Lowest level of a polyomino of 19 squares with free and hard walls

· · · A · · · ·
· B C D · E · ·
· F G H I J K L
M N O P Q R S ·

In the union of these 19 unit squares, a particle has the energy ∫|∇ψ|² + ∮αψ², so that ∂ψ/∂n + αψ = 0 on the boundary. Here α = ∞ (hard, ψ = 0) along the right of S and the right of L; and α = 0 (free, or Neumann) on every other wall. Bound the lowest eigenvalue λ, in the continuum. Which shared edges matter most to the lower bound?

Bounds are rounded outwards (lower ones down, upper ones up). Gaps and losses come from the printed bounds.

Along a straight run of squares, the energy per unit probability is at least the lowest level of an interval with the same length and end coefficients.

direction | runs | length | α at the ends | level ≥
along x | A, E | 1 | 0, 0 | 0
along x | BCD | 3 | 0, 0 | 0
along x | FGHIJKL, MNOPQRS | 7 | 0, ∞ | 0.0503
along y | ADHP | 4 | 0, 0 | 0
along y | BFN, CGO, EJR | 3 | 0, 0 | 0
along y | IQ, KS | 2 | 0, 0 | 0
along y | L, M | 1 | 0, 0 | 0

No square's two runs are cheaper than A's, so slicing gives only λ ≥ 0.

From above, try a piecewise bilinear ψ with these corner values:

 ·  ·  · 17 17  ·  ·  ·  ·
 · 18 18 17 17  7  8  ·  ·
 · 18 18 17 15  9  6  2  0
19 19 18 16 13 10  5  0  0
19 19 18 16 13  9  5  0  ·

Summed over A to S, ∫|∇ψ|² = (0 + 0 + 6 + 16 + 22 + 4 + 16 + 52 + 132 + 100 + 136 + 16 + 0 + 6 + 24 + 54 + 76 + 124 + 150)/6 = 467/3 and ∫ψ² = (10404 + 11664 + 11028 + 9808 + 2032 + 11992 + 10720 + 8398 + 5034 + 2074 + 448 + 16 + 12996 + 12324 + 10416 + 7596 + 4594 + 1954 + 300)/36 = 66899/18. So λ ≤ 2802/66899 ≤ 0.04189.

Hersch's method gives each shared edge its own number p, and adds p∫ψ² over that edge to the energy on one side and −p∫ψ² on the other, which changes nothing in total. Each square then separates into intervals with these Robin coefficients at their ends (α at walls), and λ is at least the lowest square's level. The table gives each interval's two coefficients and its ground state, with rounded constants and coordinates measured within the square, and adds up the exact levels, each rounded down.

square | x ends: ground state | y ends: ground state | level ≥
A | (0, 0): 1 | (0.037, 0): cos(0.191(1−y)) | 0.0365
B | (0, 0.033): cos(0.181x) | (0.004, 0): cos(0.0632(1−y)) | 0.0326 + 0.0039 = 0.0365
C | (−0.033, 0.047): cos(0.111x + 0.29) | (0.024, 0): cos(0.154(1−y)) | 0.0123 + 0.0238 = 0.0361
D | (−0.047, 0): cosh(0.219(1−x)) | (0.128, −0.037): cos(0.289y − 0.42) | −0.0478 + 0.0837 = 0.0359
E | (0, 0): 1 | (0.037, 0): cos(0.191(1−y)) | 0.0365
F | (0, 0.05): cos(0.222x) | (−0.009, −0.004): cosh(0.114(1−y) − 0.035) | 0.0491 − 0.0131 = 0.0360
G | (−0.05, 0.096): cos(0.201x + 0.24) | (0.02, −0.024): cosh(0.0670y + 0.31) | 0.0405 − 0.0045 = 0.0360
H | (−0.096, 0.275): cos(0.379x + 0.25) | (0.028, −0.128): cosh(0.327y + 0.086) | 0.1439 − 0.1072 = 0.0367
I | (−0.275, 0.384): sin(0.0573(1−x) + 0.15) | (0.034, 0): cos(0.183(1−y)) | 0.0032 + 0.0336 = 0.0368
J | (−0.384, 0.677): sin(0.173(1−x) + 0.25) | (0.045, −0.037): cos(0.0795y − 0.52) | 0.0300 + 0.0063 = 0.0363
K | (−0.677, 0.987): sinh(0.570(1−x) + 0.66) | (0.414, 0): cos(0.602(1−y)) | −0.3253 + 0.3626 = 0.0373
L | (−0.987, ∞): sin(0.197(1−x)) | (0, 0): 1 | 0.0388
M | (0, 0.037): cos(0.191x) | (0, 0): 1 | 0.0365
N | (−0.037, 0.067): cos(0.165x + 0.22) | (0, 0.009): cos(0.0947y) | 0.0272 + 0.0089 = 0.0361
O | (−0.067, 0.134): cos(0.238x + 0.27) | (0, −0.02): cosh(0.142y) | 0.0567 − 0.0202 = 0.0365
P | (−0.134, 0.232): cos(0.255x + 0.48) | (0, −0.028): cosh(0.168y) | 0.0647 − 0.0283 = 0.0364
Q | (−0.232, 0.4): cos(0.267x + 0.72) | (0, −0.034): cosh(0.185y) | 0.0711 − 0.0344 = 0.0367
R | (−0.4, 0.822): sin(0.286(1−x) + 0.33) | (0, −0.045): cosh(0.214y) | 0.0816 − 0.0457 = 0.0359
S | (−0.822, ∞): sin(0.718(1−x)) | (0, −0.414): cosh(0.691y) | 0.5153 − 0.4780 = 0.0373

Hence λ ≥ 0.0359, set by D and R. Subdividing tightens this. Each row below uses the optimal p on its grid for the lower bound, and Rayleigh–Ritz with piecewise biquadratic functions for the upper one. Graded parts grow as 1:3:5:… from both ends.

parts per side | numbers p | functions | lower | upper | gap/upper | time
1 | 25 | 97 | 0.0364 | 0.0395 | 7.8% | 10 ms
2 equal | 126 | 347 | 0.0375 | 0.0392 | 4.3% | 20 ms
4 graded | 556 | 1303 | 0.03818 | 0.03885 | 1.7% | 60 ms
8 graded | 2328 | 5039 | 0.03849 | 0.03876 | 0.70% | 0.2 s
16 graded | 9520 | 19807 | 0.038620 | 0.038718 | 0.25% | 1.2 s

The undivided squares give 0.0364 with optimal p. Here one edge at a time is held at p = 0, a plain Neumann cut, and the others are re-optimized.

edge | size of its best p | λ ≥ | loss
A–D or E–J or M–N | 0.04 | 0 | 0.0364
R–S | 0.82 | 0.0263 | 0.0101
J–K | 0.68 | 0.0277 | 0.0087
Q–R | 0.40 | 0.0282 | 0.0082
I–J | 0.38 | 0.0284 | 0.0080
H–I | 0.28 | 0.0286 | 0.0078
P–Q | 0.23 | 0.0308 | 0.0056
K–L | 0.99 | 0.0322 | 0.0042
O–P | 0.13 | 0.0335 | 0.0029
D–H | 0.13 | 0.0337 | 0.0027
G–H | 0.10 | 0.0354 | 0.0010
N–O | 0.07 | 0.0354 | 0.0010
K–S | 0.41 | 0.0355 | 0.0009
C–D | 0.05 | 0.0359 | 0.0005

No other edge costs more than the last row. The largest p, 0.99 at K–L, isn't the most needed: its two squares hold 0.5% of the best trial state, and those of A–D hold 16%.